Which solvable potential comes closest to a Cornell potential with a Gaussian contact term for charmonium?

In the continuum in three dimensions, H = −0.625∇² + V(r), in GeV and GeV⁻¹, for two quarks of mass 1.6, with V(r) = −0.5/r + 0.18r + 0.2e^(−r²). With n radial nodes, bound the levels (n = 0, ℓ = 3), (n = 1, ℓ = 2), (n = 0, ℓ = 4) and (n = 2, ℓ = 3) by pointwise comparison with solvable potentials. Errors, in brackets, are relative to the kinetic energy.

Bounds are rounded outwards (lower ones down, upper ones up). Errors and the gap come from the printed numbers.

Let U be V plus the centrifugal term. If U − W ≥ c everywhere, min–max puts each level above c plus W's level, and U − W ≤ c puts it below. Each c is proved in interval arithmetic, for rounded parameters. Only some of the forms tried are listed. On each side the last is the best, leaving aside any that barely improves on a simpler one. Errors are measured from the middle of the node count's interval.

For n = 0, ℓ = 3, U = −0.5/r + 0.18r + 0.2e^(−r²) + 7.5/r², and a validated node count gives 1.26934 < E < 1.26935, with a kinetic energy near 0.496.
- The Coulomb form, W = 0.625[s(s − 1)/r² − b/r], has the level 0.625[−b²/(2n + 2s)²]. With s = 4 and b = 6.97: W = 7.5/r² − 4.35625/r and U − W ≥ 1.6662, tightest at r ≈ 4.6. Adding 0.625[−(6.97/8)²] ≈ −0.4744 gives E ≥ 1.191 (16%).
- The Pöschl–Teller form, W = 0.625[α²s(s − 1)/sinh²(αr) − α²b(b + 1) sech²(αr)], has the level 0.625[−α²(b − s − 2n)²] if b > s + 2n. With α = 0.11, s = 3.63 and b = 16.3: W = 0.07219843125/sinh²(0.11r) − 2.132549375 sech²(0.11r) and U − W ≥ 2.48023, tightest at r ≈ 6.4. Adding 0.625[−(0.11·12.67)²] ≈ −1.21400 gives E ≥ 1.2662 (0.63%).
- From below, the search found no gain from moving s away from 4 in the Coulomb form.
- The oscillator form, W = 0.625[s(s − 1)/r² + b²r²], has the level 0.625[b(4n + 2s + 1)]. With s = 4 and b = 0.178: W = 7.5/r² + 0.0198025r² and U − W ≤ 0.305, tightest at r ≈ 5.0. Adding 0.625[0.178·9] ≈ 1.0013 gives E ≤ 1.307 (7.6%).
- The trigonometric Rosen–Morse form, W = 0.625[s(s − 1)α²/sin²(αr) − bα cot(αr)], has the level 0.625[−b²/(2n + 2s)² + α²(n + s)²] inside a wall at π/α. With α = 0.2, s = 5.02 and b = 7.42: W = 0.50451/sin²(0.2r) − 0.9275 cot(0.2r) and U − W ≤ 0.98498, tightest at r ≈ 3.6 and 6.2. Adding 0.625[1.004² − (7.42/10.04)²] ≈ 0.28864 gives E ≤ 1.2737 (0.88%).
- From above, the search found no gain from moving s away from 4 in the oscillator form.
The gap is 1.5%. This is how far the two best curves lie from U:
r | 2.6 | 3.6 | 4.8 | 6.2 | 7.8
probability inside r | 2% | 15% | 49% | 85% | 98%
Pöschl–Teller, below | 0.01338 | 0.00073 | 0.00222 | 0.00009 | 0.00757
trigonometric Rosen–Morse, above | 0.02314 | 0.00002 | 0.00207 | 0.00001 | 0.01636

For n = 1, ℓ = 2, U = −0.5/r + 0.18r + 0.2e^(−r²) + 3.75/r², and a validated node count gives 1.42372 < E < 1.42373, with a kinetic energy near 0.549.
- Coulomb, with s = 3 and b = 6.96: W = 3.75/r² − 4.35/r and U − W ≥ 1.6649, tightest at r ≈ 4.6. Adding 0.625[−(6.96/8)²] ≈ −0.4731 gives E ≥ 1.191 (42%).
- Pöschl–Teller, with α = 0.12, s = 2.69 and b = 14.8: W = 0.0409149/sinh²(0.12r) − 2.10456 sech²(0.12r) and U − W ≥ 2.3337, tightest at r ≈ 2.4 and 6.9. Adding 0.625[−(0.12·10.11)²] ≈ −0.91991 gives E ≥ 1.4137 (1.8%).
- Oscillator, with s = 3 and b = 0.164: W = 3.75/r² + 0.01681r² and U − W ≤ 0.3924, tightest at r ≈ 5.8. Adding 0.625[0.164·11] ≈ 1.1275 gives E ≤ 1.520 (18%).
- Trigonometric Rosen–Morse, with α = 0.22, s = 3.82 and b = 5.82: W = 0.3258651/sin²(0.22r) − 0.80025 cot(0.22r) and U − W ≤ 0.9639, tightest at r ≈ 2.4 and 6.8. Adding 0.625[1.0604² − (5.82/9.64)²] ≈ 0.4750 gives E ≤ 1.439 (2.8%).

For n = 0, ℓ = 4, U = −0.5/r + 0.18r + 0.2e^(−r²) + 12.5/r², and a validated node count gives 1.48752 < E < 1.48753, with a kinetic energy near 0.558.
- Coulomb, with s = 5 and b = 9.19: W = 12.5/r² − 5.74375/r and U − W ≥ 1.943, tightest at r ≈ 5.4. Adding 0.625[−(9.19/10)²] ≈ −0.5279 gives E ≥ 1.415 (13%).
- Pöschl–Teller, with α = 0.096, s = 4.6 and b = 19.9: W = 0.0953856/sinh²(0.096r) − 2.3956416 sech²(0.096r) and U − W ≥ 2.83372, tightest at r ≈ 7.0. Adding 0.625[−(0.096·15.3)²] ≈ −1.34836 gives E ≥ 1.4853 (0.40%).
- Oscillator, with s = 5 and b = 0.164: W = 12.5/r² + 0.01681r² and U − W ≤ 0.3924, tightest at r ≈ 5.8. Adding 0.625[0.164·11] ≈ 1.1275 gives E ≤ 1.520 (5.8%).
- Trigonometric Rosen–Morse, with α = 0.17, s = 6.35 and b = 10.2: W = 0.61362828125/sin²(0.17r) − 1.08375 cot(0.17r) and U − W ≤ 1.16566, tightest at r ≈ 4.4 and 7.1. Adding 0.625[1.0795² − (10.2/12.7)²] ≈ 0.32517 gives E ≤ 1.4909 (0.60%).

For n = 2, ℓ = 3, U = −0.5/r + 0.18r + 0.2e^(−r²) + 7.5/r², and a validated node count gives 1.9605 < E < 1.9606, with a kinetic energy near 0.710.
- Coulomb, with s = 4 and b = 11.7: W = 7.5/r² − 7.3125/r and U − W ≥ 2.2147, tightest at r ≈ 6.1. Adding 0.625[−(11.7/12)²] ≈ −0.5941 gives E ≥ 1.620 (48%).
- Pöschl–Teller, with α = 0.089, s = 3.63 and b = 23.2: W = 0.0472631218125/sinh²(0.089r) − 2.7794789 sech²(0.089r) and U − W ≥ 3.1488, tightest at r ≈ 3.0 and 9.3. Adding 0.625[−(0.089·15.57)²] ≈ −1.2002 gives E ≥ 1.948 (1.8%).
- Oscillator, with s = 4 and b = 0.139: W = 7.5/r² + 0.012075625r² and U − W ≤ 0.6053, tightest at r ≈ 7.8. Adding 0.625[0.139·17] ≈ 1.4769 gives E ≤ 2.083 (17%).
- Trigonometric Rosen–Morse, with α = 0.17, s = 5.23 and b = 9.3: W = 0.39959488125/sin²(0.17r) − 0.988125 cot(0.17r) and U − W ≤ 1.2974, tightest at r ≈ 2.9 and 9.2. Adding 0.625[1.2291² − (9.3/14.46)²] ≈ 0.6857 gives E ≤ 1.984 (3.3%).

By these comparisons, the step from (n = 0, ℓ = 3) up to (n = 1, ℓ = 2) is between 0.140 and 0.173, which proves their order.